Second-order bounds on the N1–C2 spin correlation in 2-pyrimidinone

2-Pyrimidinone, C₄H₄N₂O, is the planar ring NH–C(O)–N–CH–CH–CH, numbered 1 to 6 in that order, with O7 on C2. The ring atoms lie on a circle in the yz plane, with z pointing from its centre to N1 and numbers increasing from +z towards +y, and outside bonds are radial. It has N1–C2 = 1.41, C2–N3 = 1.40, N3–C4 = 1.30, C4–C5 = 1.43, C5–C6 = 1.37, C6–N1 = 1.36, C2–O7 = 1.21, N–H = 1.01 and C–H = 1.09 Å. Ĥ is the Coulomb Hamiltonian of 8 π electrons (42 more are frozen) in 7 orbitals: π₁² π₂² π₃² π₄² of Hartree–Fock (RHF) in cc-pVDZ, and the 3 virtual π combinations closest to the STO-3G space. Its rounded integrals define a finite-basis problem, not the continuum one. Energies are in Eh, with totals counted from E(RHF) = −337.586 Eh. The Fock levels are π₁ −0.624 (34% on N1), π₂ −0.493 (38% on O7), π₃ −0.467 (34% on C4), π₄ −0.335 (34% on C5), π₅ 0.165 (33% on C4), π₆ 0.250 (35% on C2) and π₇ 0.408 (22% on C2). Percentages are uncertified weights of orbitals on atoms and, below, of vectors in excitations i → a of the RHF determinant (only the largest are listed).

ψ is the lowest of 490 ¹A′ states (in Cs), and A is the N1–C2 spin correlation, the scalar product of the π spins on the two atoms. Operators are projected on these states. Atomic orbitals are the valence STO-3G functions, projected on the active orbitals and Löwdin-orthogonalized. Enclose ⟨A⟩ in ψ with a width quadratic in the error of the trial states φ: Ritz vectors in the Hartree–Fock determinant's Krylov spaces. A sharp floor under the second level may be used. Bounds are rounded outwards. Widths are taken from the printed bounds; other table entries, intermediate steps and diagnostics use unrounded values.

As exceptions, shares of the width and ratios quoted in the text come from the printed numbers. The bound s on the sine of φ's angle to ψ is rounded up.

On the ¹A′ states, verified factorizations give A₋ = −0.75 ≤ A ≤ A₊ = 0.25. The second ¹A′ level (75% π₄ → π₅), rounded down, is β = 0.183. A verified Cholesky factorization of Ĥ − β plus a rank-one term proves that only ψ lies below it (this step needs the whole matrix, and is not timed below). Let E and a be the means in φ, r = (Ĥ − E)φ, σ = ‖r‖ and f = (A − a)φ. By Temple and Eckart, the sine of φ's angle to ψ is at most s = σ/√(σ² + (β − E)²).

For x ⊥ φ, subtracting [Ĥ, |x⟩⟨φ| − |φ⟩⟨x|] from A leaves ⟨A⟩ unchanged since ψ is an eigenstate (the hypervirial theorem). In φ, the mean becomes a′ = a − 2⟨r, x⟩ and the spread ρ = ‖f − Kx‖, where K is Ĥ − E projected off φ. Splitting ψ along and across φ then puts ⟨A⟩ between a′ ∓ 2sρ + s²(A∓ − a′ ∓ 2σ‖x‖), and solving Kx ≈ f removes the term linear in s.

Krylov 6 has E = −0.0685 and σ = 0.01159, so s = 0.01159/√(0.01159² + 0.2515²) ≈ 0.0461. It has a = −0.07137, ‖f‖ = 0.2605 and ⟨r, f⟩ = 0.000161. On f, K has mean 0.70981 and root mean square 0.77484, so the best multiple is x = (0.70981/0.77484²) f = 1.18 f, with ρ = 0.2605×√(1 − (0.70981/0.77484)²) ≈ 0.104. With x minimizing ρ among m vectors f, Kf, …:
m | ms | ρ | ‖x‖ | a′ | 2sρ | lower | upper
0 | – | 0.260 | 0 | −0.07137 | 0.0240 | −0.097 | −0.046
1 | 0.5 | 0.104 | 0.308 | −0.07175 | 0.00962 | −0.083 | −0.061
2 | 2 | 0.0453 | 0.415 | −0.07184 | 0.00417 | −0.078 | −0.066
4 | 4 | 0.0120 | 0.460 | −0.07177 | 0.00110 | −0.0744 | −0.0699
8 | 6 | 0.00118 | 0.467 | −0.07176 | 0.000109 | −0.0734 | −0.0709
16 | 8 | 1.76×10⁻⁵ | 0.468 | −0.07174 | 1.62×10⁻⁶ | −0.0733 | −0.0710

At m = 8 the bounds are −0.07176 − 0.000109 − 0.00212×(0.678 + 0.011) and −0.07176 + 0.000109 + 0.00212×(0.322 + 0.011). The two terms in ρ are then 8.7% of the width, against 94% at m = 0. The last x is 13% π₄ → π₆, 9.5% π₂ → π₅ and 8.1% π₁ → π₆, and its largest contributions to a′ − a are 0.00029 (π₄ → π₅), −0.00029 (π₂ → π₆) and −0.00028 (π₄ → π₆).

Diagonalization gives −0.0717251, from which these errors are counted. Each row uses the first m within 15% of its best width (before clipping to A's range), and the last column divides its width by 0.00849, the distance from RHF's −0.06324 to the uncertified true −0.07173 (A₋ or A₊ marks a bound no better than that):
φ | dimension | σ | s | error of a | of the last a′ | width at m = 0 | m used | lower | upper | relative width
RHF | 1 | 0.245 | 0.802 | 0.0085 | −0.00051 | 1.0 | 2 | A₋ | A₊ | 120
Krylov 2 | 2 | 0.0951 | 0.366 | −0.0015 | −6.9×10⁻⁵ | 0.53 | 4 | −0.19 | 0.00 | 22
Krylov 4 | 4 | 0.0292 | 0.116 | 0.00044 | −9.4×10⁻⁵ | 0.15 | 8 | −0.082 | −0.066 | 1.9
Krylov 6 | 6 | 0.0116 | 0.0461 | 0.00035 | −1.7×10⁻⁵ | 0.051 | 8 | −0.0734 | −0.0709 | 0.29
Krylov 8 | 8 | 0.00499 | 0.0199 | −0.00012 | −1.5×10⁻⁶ | 0.022 | 16 | −0.07200 | −0.07159 | 0.048
Krylov 12 | 12 | 0.000661 | 0.00263 | −5.7×10⁻⁵ | 1.5×10⁻⁸ | 0.0028 | 16 | −0.0717299 | −0.0717227 | 0.00085

From Krylov 2 to Krylov 12, s falls 140-fold, the plain width 190-fold and the corrected one 26000-fold. The RHF value, −0.0632408997, is first excluded by Krylov 4, and Krylov 12 proves that correlation in this space lowers ⟨A⟩ by 0.0084818 to 0.0084891. ⟨A⟩ is negative, as Krylov 4 is the first to prove.